The one-electron bond of charges 0.3 and 0.21, over all distances

In atomic units and in the continuum, h = −∇²/2 − 0.3/r₁ − 0.21/r₂ has the ground-state energy ε when its centres are fixed R apart. Bound E, the least value of ε + 0.063/R.

Final and intermediate bounds are rounded outwards (lower ones down, upper ones up), with their coefficients and those of P rounded in the safe direction. The gap comes from the printed bounds.

1. Local energies at a few distances. Put ξ = (r₁ + r₂)/R, η = (r₂ − r₁)/R, x = (1 − η)/2 and ψ = (ξ + c)^σ·e^(βη − pξ)P(x), with σ = 0.51R/(2p) − 1. Then hψ/ψ + 2p²/R² = (GP/P − f)/(2r₁r₂), where y = 1/(ξ + c),
f = σ[2pc + σ + 1 − 2(p(c² − 1) + cσ)y + (σ − 1)(c² − 1)y²] and GP = x(1 − x)(4(p² − β²)P + 4βP′ − P″) + (1 − 2x)((2β − 0.09R)P − P′).
By Barta's inequality, P > 0 and GP ≥ P·max f prove that h is at least −2p²/R². P comes from the power series, and a polynomial is nonnegative on [0, 1] if its coefficients' running sums are.
R = 1.7, p = 0.411: σ = 0.867/0.822 − 1 ≈ 0.054745, and c = 0.96 gives f ≤ 0.1010 − 0.0022y + 0.0041y² ≤ 0.101 for 0 < y ≤ 1/1.96. With β = 0.075, P = 1 − 0.104x + 0.107x² has GP − 0.101P = 0.0028x + 0.004532864x² + 0.074263824x³ − 0.069890688x⁴ ≥ 0. So R²ε ≥ −0.337842.
R = 2.1, p = 0.499: σ = 1.071/0.998 − 1 ≈ 0.073146, and c = 0.95 gives f ≤ 0.1479 − 0.0030y + 0.0067y² ≤ 0.1482 for 0 < y ≤ 1/1.95. With β = 0.1, P = 1 − 0.138x + 0.155x² has GP − 0.1482P = 0.0008 + 0.0017376x + 0.003037448x² + 0.152699172x³ − 0.14818062x⁴ ≥ 0. So R²ε ≥ −0.498002.
R = 2.6, p = 0.607: σ = 1.326/1.214 − 1 ≈ 0.092257, and c = 0.95 gives f ≤ 0.2072 − 0.0052y + 0.0082y² ≤ 0.2072 for 0 < y ≤ 1/1.95. With β = 0.2, P = 1 − 0.05x + 0.21x² + 0.03x³ has GP − 0.2072P = 0.0088 + 0.003856x − 0.0055378x² + 0.36663096x³ − 0.31844328x⁴ − 0.03941388x⁵ ≥ 0. So R²ε ≥ −0.736898.
R = 3.3, p = 0.742: σ = 1.683/1.484 − 1 ≈ 0.13410, and c = 0.93 gives f ≤ 0.3372 − 0.0065y + 0.0157y² ≤ 0.3381 for 0 < y ≤ 1/1.93. With β = 0.2, P = 1 − 0.236x + 0.307x² − 0.003x³ + 0.032x⁴ has GP − 0.3381P = 0.0009 + 0.0029396x + 0.001211884x² + 0.000008308x³ + 0.10959544x⁴ − 0.03751304x⁵ − 0.065352192x⁶ ≥ 0. So R²ε ≥ −1.101128.
R = 4.3, p = 0.93: σ = 2.193/1.86 − 1 ≈ 0.17903, and c = 0.92 gives f ≤ 0.5175 − 0.0078y + 0.0226y² ≤ 0.5196 for 0 < y ≤ 1/1.92. With β = 0.2, P = 1 − 0.507x + 0.527x² − 0.091x³ + 0.081x⁴ has GP − 0.5196P = 0.0004 + 0.0028462x + 0.0035066x² − 0.005415x³ + 0.0197786x⁴ + 0.3062252x⁵ − 0.2672676x⁶ ≥ 0. So R²ε ≥ −1.7298.
R = 5.5, p = 1.14: σ = 2.805/2.28 − 1 ≈ 0.23026, and c = 0.9 gives f ≤ 0.756 + 0.005y + 0.034y² ≤ 0.769 for 0 < y ≤ 1/1.9. With β = 0.3, P = 1 − 0.664x + 0.736x² − 0.158x³ + 0.155x⁴ has GP − 0.769P = 0.000496x + 0.0008384x² + 0.012912x³ + 0.0175304x⁴ + 0.7378692x⁵ − 0.749952x⁶ ≥ 0. So R²ε ≥ −2.5992.

2. Between them. R²ε is concave, since in units of R the operator R²h is linear in R. So it lies above its chords, and for U = ε + 0.063/R:
R ≤ 1.4: the united atom gives R²ε ≥ −0.13005R², and U ≥ −0.0851.
1.4 to 1.7: R²ε ≥ 0.1322 − 0.2765R, so U ≥ 0.1322/R² − 0.2135/R ≥ −0.0851, with the minimum at R = 1.4.
1.7 to 2.1: R²ε ≥ 0.3428 − 0.4004R, so U ≥ 0.3428/R² − 0.3374/R ≥ −0.0831, with the minimum at R ≈ 2.03.
2.1 to 2.6: R²ε ≥ 0.5053 − 0.4778R, so U ≥ 0.5053/R² − 0.4148/R ≥ −0.0852, with the minimum at R ≈ 2.44.
2.6 to 3.3: R²ε ≥ 0.6161 − 0.5204R, so U ≥ 0.6161/R² − 0.4574/R ≥ −0.0849, with the minimum at R ≈ 2.69.
3.3 to 4.3: R²ε ≥ 0.9735 − 0.6287R, so U ≥ 0.9735/R² − 0.5657/R ≥ −0.0822, with the minimum at R ≈ 3.44.
4.3 to 5.5: R²ε ≥ 1.3855 − 0.7245R, so U ≥ 1.3855/R² − 0.6615/R ≥ −0.0790, with the minimum at R = 4.3.
R ≥ 5.5: ε rises with R (Lieb and Simon), so U ≥ −2.5992/5.5² ≥ −0.0860.
The least of these gives E ≥ −0.086.

3. A trial state at R = 2.6. Take e^(−0.57ξ)Y with Y = 1 + 0.13η + 0.07η². The volume element is (ξ² − η²)dξ dη. So for charges Z₁ and Z₂ and a decay rate w in ξ, ⟨h⟩ = 2⟨w²(ξ² − 1) + (1 − η²)Y′²/Y² − R(Z₁ + Z₂)ξ − R(Z₁ − Z₂)η⟩/(R²⟨ξ² − η²⟩), with separate averages over ξ and η. The weight e^(−1.14ξ) on ξ > 1 gives ⟨ξ⟩ = 107/57 and ⟨ξ²⟩ = 13949/3249. Also
Y² = 1 + 0.26η + 0.1569η² + 0.0182η³ + 0.0049η⁴ and (1 − η²)Y′² = 0.0169 + 0.0364η + 0.0027η² − 0.0364η³ − 0.0196η⁴.
The weight Y² has mean 1.05328 on |η| < 1, and gives ⟨η⟩ = 6773/78996, ⟨η²⟩ = 13703/39498 and ⟨(1 − η²)Y′²/Y²⟩ = 347/26332. So
⟨h⟩ ≈ 2(0.57²·3.2933 + 0.013178 − 1.326·1.8772 − 0.234·0.085739)/(2.6²(4.2933 − 0.34693)), and ⟨h⟩ ≤ −0.1069. Hence E ≤ −0.1069 + 0.063/2.6 ≤ −0.0826.

Result: −0.086 ≤ E ≤ −0.0826. The gap is 9.0% of the trial state's bond energy, 0.0376. Numerical separation gives −0.0827 (uncertified), 0.0033 above the lower bound and 0.0001 below the upper. Against the separated limit −0.045, the bond is worth between 0.0376 and 0.041. The weakest stretch starts at R = 5.5.